Exactly solvable pieces for the SU(3) Heisenberg model on a modulated face-centred cubic lattice, J = (1, 3/4)

SU(3) spins, each with three colours, sit on an infinite face-centred cubic lattice with a periodic pattern of couplings. Its 3D cell has four sites (A1 to A3, B), and A2(1,0,0) is A2 shifted by (1,0,0) cells. Each cell's 24 bonds form two symmetry classes:
class 1, J₁ = 1: A1–A2, A1–A2(1,0,0), A1–A2(0,−1,0), A1–A2(1,−1,0), A1–A3, A1–A3(1,0,0), A1–A3(0,0,−1), A1–A3(1,0,−1), A2–A3, A2–A3(0,1,0), A2–A3(0,0,−1), A2–A3(0,1,−1) (making a connected net)
class 2, J₂ = 3/4: A1–B, A1–B(0,−1,0), A1–B(0,0,−1), A1–B(0,−1,−1), A2–B, A2–B(−1,0,0), A2–B(0,0,−1), A2–B(−1,0,−1), A3–B, A3–B(−1,0,0), A3–B(0,−1,0), A3–B(−1,−1,0) (making a connected net)
H = Σ J Pᵢⱼ counts each bond once, and Pᵢⱼ swaps two sites' colours. Bound the ground-state energy per site, e.

Decimal bounds are rounded outwards (lower ones down, upper ones up). Gaps and percentages come from the printed numbers.

Let pₖ be the mean of ⟨P⟩ over class k. The classes have 3 and 3 bonds per site, so e = 3p₁ + (9/4)p₂. An operator inequality on a small piece, averaged over its symmetry copies, constrains p₁ and p₂ in any state. Minimizing e under such constraints gives a lower bound. A piece's sites are numbered as listed. The sum C of all swaps within a set equals Σ (column − row) over the boxes of its Young diagram, which has at most three rows, and subsets' diagrams combine by the Littlewood–Richardson rule. Diagrams are given by row lengths, in the order of the C terms.

Single bonds allow −1 ≤ p₁, p₂ ≤ 1, so e ≥ −21/4, with the optimum p = (−1, −1).

Stars.
(a) On the twelve-arm star {B, A1, A2, A3, A1(0,1,0), A1(0,0,1), A2(1,0,0), A2(0,0,1), A3(1,0,0), A3(0,1,0), A1(0,1,1), A2(1,0,1), A3(1,1,0)}, P₁₂+P₁₃+P₁₄+P₁₅+P₁₆+P₁₇+P₁₈+P₁₉+P₁,₁₀+P₁,₁₁+P₁,₁₂+P₁,₁₃ = C(1…13) − C(2…13) has minimum −2, at [6,6,1] [6,6] (C = 22, 24), [7,5,1] [7,5] (C = 24, 26), [8,4,1] [8,4] (C = 28, 30) and others, and next −1. Its twelve bonds of class 2 give 12p₂ ≥ −2, which the last optimum's −12 violates.
(b) The twelve-arm star {A1, A2, A3, B, A2(1,0,0), A2(0,−1,0), A3(1,0,0), A3(0,0,−1), B(0,−1,0), B(0,0,−1), A2(1,−1,0), A3(1,0,−1), B(0,−1,−1)} has the levels of (a). Its eight class-1 and four class-2 bonds give 8p₁ + 4p₂ ≥ −2, which the last optimum's −12 violates.
By (a) and (b), e = (1/16)(12p₂) + (3/8)(8p₁ + 4p₂) ≥ −1/8 − 3/4 = −7/8, now at p = (−1/6, −1/6).

Simplices.
(c) On the tetrahedron {A1, A2, A3, B}, P₁₂+P₁₃+P₁₄+P₂₃+P₂₄+P₃₄ = C(1…4) has minimum −2, at [2,1,1], and next 0, at [2,2]. Its bonds 1–2, 1–3, 2–3 (class 1) and 1–4, 2–4, 3–4 (class 2) give 3p₁ + 3p₂ ≥ −2, which the last optimum's −1 satisfies.
They gain nothing, as p = (−1/6, −1/6) still satisfies all 3 inequalities kept for these pieces. The others are 3p₁ ≥ −3, from equal weights on the triangle {A1, A2, A3}; and p₁ + 2p₂ ≥ −3, from equal weights on the triangle {A1, A3, B}.

Complete multipartite pieces.
(d) On the square {A1, A2, A3, A3(0,0,−1)} (opposite corners first), P₁₃+P₁₄+P₂₃+P₂₄ = C(1…4) − C(3,4) − C(1,2) has minimum −2, at [2,1,1] [2] [1,1] (C = −2, 1, −1) and [2,2] [2] [2] (C = 0, 1, 1), up to swapping like groups of sites, and next 0, for example at [2,1,1] [1,1] [1,1] (C = −2, −1, −1). Its four bonds of class 1 give 4p₁ ≥ −2, which the last optimum's −2/3 satisfies.
They gain nothing, as p = (−1/6, −1/6) still satisfies all 7 inequalities kept for these pieces. The others aren't listed here.

Pieces with weighted inner bonds gain nothing, as p = (−1/6, −1/6) still satisfies all 67 inequalities kept for these pieces, which aren't listed here.

Trial states give upper bounds.
A group of n sites, antisymmetrized in n colours, has P = −1 inside. Between groups of n and m sites with s colours in common, ⟨P⟩ = s/(nm).
Colour {A1, A2, A3} with 1,2,3, {B, A3(0,1,0), B(0,1,0)} with 1,2,3, {A1(0,0,1), A2(0,0,1), B(0,0,1)} with 1,2,3 and {A3(0,0,1), A2(0,0,2), A1(−1,0,2)} with 1,2,3, and repeat by (1,0,0), (0,2,−1) and (0,1,1). Then p₁ = (7 × (−1) + 29 × 1/3)/36 = 2/27 and p₂ = (4 × (−1) + 32 × 1/3)/36 = 5/27, so e ≤ 23/36 < 0.6389.
Random colours have e = 7/4, and the trial state gains 10/9 on that.

Each row keeps the pieces above it, except in the last column. Gaps run from the exact fractions above to the 23/36 of the trial state, relative to that gain.
pieces added | inequalities kept for these pieces (the strongest for each left side) | e ≥ | gap | e ≥ from these and single bonds
single bonds | 4 | −5.2500 | 530% | −5.2500
stars | 7 | −0.8750 | 136% | −0.8750
simplices | 3 | −0.8750 | 136% | −2.2500
complete multipartite pieces | 7 | −0.8750 | 136% | −1.7813
pieces with weighted inner bonds | 67 | −0.8750 | 136% | −1.5000
The last column also rests on:
  5p₁ + 4p₂ ≥ −3, from equal weights on the complete multipartite graph of 1 + 1 + 4 sites {A1, A2, A3, B, A3(0,0,−1), B(0,0,−1)}
  10p₁ + 5p₂ ≥ −5, from weights 2 (1–2, 1–3, 1–4, 1–5, 2–3, 2–4, 2–5) and 1 (4–5) on the 5-site piece {A1, A2, A3(0,0,−1), A3, B}
  12p₁ + 10p₂ ≥ −6, from weights 4 (1–2), 2 (1–3, 1–4, 1–5, 1–6, 2–3, 2–4, 2–5, 2–6) and 1 (3–4, 5–6) on the 6-site piece {A1, A2, A3, B, A3(0,0,−1), B(0,0,−1)}
  for simplices, e = (3/4)p₁ + (3/4)(3p₁ + 3p₂) ≥ −3/4 − 3/2 = −9/4
  for complete multipartite pieces, e = (3/64)(4p₁) + (9/16)(5p₁ + 4p₂) ≥ −3/32 − 27/16 = −57/32
  for pieces with weighted inner bonds, e = (3/40)(10p₁ + 5p₂) + (3/16)(12p₁ + 10p₂) ≥ −3/8 − 9/8 = −3/2
Of the inequalities kept in all rows together, 75 aren't printed above, as no bound in the table needs them.

So −0.8750 ≤ e ≤ 0.6389. The trial state leaves slack 38/9 in (a) and 10/3 in (b). Multiplied by 1/16 and 3/8, that is 17% and 83% of the gap of 109/72. With e ≤ 23/36, single bonds and the lettered inequalities force −0.500 ≤ p₁ ≤ 0.338; −0.167 ≤ p₂ ≤ 0.951.

With unweighted pieces alone, the bound depends on the number of colours as follows:
colours | inequalities that decide | e ≥
2 | 3p₁ ≥ 0 (triangle); p₁ + 2p₂ ≥ 0 (triangle) | 0
3 | 12p₂ ≥ −2 (twelve-arm star); 8p₁ + 4p₂ ≥ −2 (twelve-arm star) | −7/8
4 | 12p₂ ≥ −3 (twelve-arm star); 8p₁ + 4p₂ ≥ −3 (twelve-arm star) | −21/16
5 | 12p₂ ≥ −4 (twelve-arm star); 8p₁ + 4p₂ ≥ −4 (twelve-arm star) | −7/4
6 | 12p₂ ≥ −5 (twelve-arm star); 8p₁ + 4p₂ ≥ −5 (twelve-arm star) | −35/16
8 | 12p₂ ≥ −7 (twelve-arm star); 8p₁ + 4p₂ ≥ −7 (twelve-arm star) | −49/16